Delsarte–Yudin bounds for 94 pure states on ℂP² with the exponential repulsion exp(−4r)

N = 94 pure states of a system with 3 levels act as classical particles. Unit vectors x and y have the distance r = √(1 − |⟨x,y⟩|²). The energy E sums exp(−4r) over all 4371 pairs, and E₀ is its minimum.

Bounds are rounded outwards (lower ones down, upper ones up). Gaps come from the printed bounds, and shares of the gap are rounded so that they add up.

Write exp(−4r) as f(t), with t = |⟨x,y⟩|². The zonal polynomials of ℂP² are P₁ = (3t − 1)/2, P₂ = (10t² − 8t + 1)/3, P₃ = (35t³ − 45t² + 15t − 1)/4, P₄ = (126t⁴ − 224t³ + 126t² − 24t + 1)/5, P₅ = (462t⁵ − 1050t⁴ + 840t³ − 280t² + 35t − 1)/6, … By the addition theorem, each structure factor S_k = 1 + (1/47) Σ_pairs P_k(t) is a sum of squares. For h = Σ c_k P_k,
E = 4418 c₀ − 47 h(1) + Σ_pairs (f − h) + 47 Σ_(k≥1) c_k S_k,
so E₀ ≥ 4418 c₀ − 47 h(1) if h ≤ f and c₁, c₂, … ≥ 0.

Where should h touch f? The uniform moments are ⟨t^j⟩ = 1/3, 1/6, 1/10, 1/15, 1/21, 1/28, … If S₁ to S_m vanished, a particle's 93 partners would have Σ t^j = 94⟨t^j⟩ − 1 = 91/3, 44/3, 42/5, 79/15, 73/21, 33/14, … up to j = m. Rule m, the Gauss or Radau quadrature for these sums, puts w partners at each root t of a polynomial. As f's derivatives are nonnegative, its Hermite interpolant there is an h ≤ f. Each has c_k ≥ 0, and proves E₀ ≥ 47 Σ w f. The last column is the rule's own 1 + Σ w P_(m+1)(t), which no real configuration can make negative. All entries are calculated from the unrounded t and w.
m | polynomial | t (w) | f(t) | lower bound | S_(m+1)
1 | 279t − 91 | 0.326 (93) | 0.03750 | 163.8 | −16
2 | t(91t − 44) | 0 (30.27), 0.484 (62.73) | 0.01832, 0.05643 | 192.4 | −11
3 | 425t² − 322t + 38 | 0.146 (57.03), 0.611 (35.97) | 0.02482, 0.08262 | 206.22 | −5.4
4 | t(190t² − 175t + 32) | 0 (14.2), 0.252 (53.66), 0.669 (25.15) | 0.01832, 0.03141, 0.1003 | 209.98 | −3.1
5 | 1015t³ − 1125t² + 315t − 17 | 0.071 (31.02), 0.339 (42.19), 0.698 (19.79) | 0.02115, 0.03873, 0.1111 | 211.012 | 0.49
At m = 6 the rule needs w = −14 at t = 0. Rule 5 has S₇ = 5.3, S₈ = −1.1, S₉ = −0.58, S₁₀ = 2.1, S₁₁ = 0.72.

For an explicit h of degree 4, round the nodes to 0, 0.25, 0.25, 0.65, 0.65 (doubled where h is tangent). Calculated unrounded and shown to 5 decimals, f's divided differences are
order 0: 0.01832, 0.0313, 0.0313, 0.09381, 0.09381
order 1: 0.05194, 0.07229, 0.15628, 0.31715
order 2: 0.08138, 0.20999, 0.40217
order 3: 0.19787, 0.48044
order 4: 0.43472
h = 0.01832 + 0.05194t + 0.08138t(t − 0.25) + 0.19787t(t − 0.25)² + 0.43472t(t − 0.25)²(t − 0.65)
= 0.01832 + 0.0263t + 0.1509t² − 0.30206t³ + 0.43472t⁴
= 0.05101 + 0.10968 P₁ + 0.09644 P₂ + 0.0538 P₃ + 0.01725 P₄.
Here f − h = t(t − 0.25)²(t − 0.65)² f⁽⁵⁾(ξ)/120 ≥ 0, h(1) = 0.32818 and E₀ ≥ 209.9.

Rule 5 violates S₈ ≥ 0. Linear programs go further, with h ≤ f proved in interval arithmetic.
degree | k > 5 held at S_k ≈ 0 | nearest shells t (w) with w ≥ 0.01, uncertified | lower bound | next S_k ≤ −0.002 (k ≤ 20) | seconds
8 | 8 | 0.084 (30.11), 0.346 (40.82), 0.7 (19.53) | 211.038 | S₉ = −1.5 | 0.05
9 | 8, 9 | 0.198 (17.33), 0.373 (33.04), 0.702 (18.9) | 211.086 | – | 0.06

The best of 625 numerical descents has, numerically, 94 inequivalent sites, with t from 5×10⁻⁵ to 0.783. Its verified energy gives 211.086 ≤ E₀ ≤ 211.325. Random positions average 232.15, so the correlation energy (the amount that the upper bound saves) is 20.83. Relative to the correlation energy, the gap is 228% at degree 1, 91% at 2, 25% at 3, 6.5% at 4, 1.5% at 5, 1.4% at 8 and 1.1% at 9.

Of the remaining gap of 0.239, Σ (f − h) supplies 67.0% (all shares are uncertified, and from unrounded values). Here the trial's pairs are assigned to the relaxed optimum's nearest shell in t:
r | partners, relaxed | partners, trial | share of gap
0.545 | 18.9 | 19.66 | 51.0%
0.792 | 33.0 | 29.45 | 9.4%
0.895 | 17.3 | 20.64 | 1.0%
0.972 | 23.7 | 23.26 | 5.6%
The S_k supply 33.0%. Forbidding P_k at degree 9 adds the last column to the relative gap. A 0 means zero within the solvers' tolerance.
k | c_k | relaxed S_k | trial S_k | share of gap | loss
1 | 0.114 | 0 | 1.0×10⁻⁵ | under 0.1% | 528%
2 | 0.107 | 0 | 0.00015 | 0.3% | 192%
3 | 0.0689 | 0 | 0.00091 | 1.3% | 76%
4 | 0.0318 | 0 | 0.0048 | 3.0% | 20%
5 | 0.00878 | 0 | 0.042 | 7.3% | 4.8%
6 | 0 | 0.97 | 1.7 | 0% | 0
7 | 0 | 4.0 | 2.4 | 0% | 0
8 | 0.00110 | 0 | 0.57 | 12.3% | 0.18%
9 | 0.000997 | 0 | 0.45 | 8.8% | 0.23%

No slack term can exceed the gap, so a ground state has every r ≥ 0.12 (by interval bounds on the last f − h; the trial's least is 0.466) and S₁ ≤ 0.239/(47c₁) ≤ 0.045.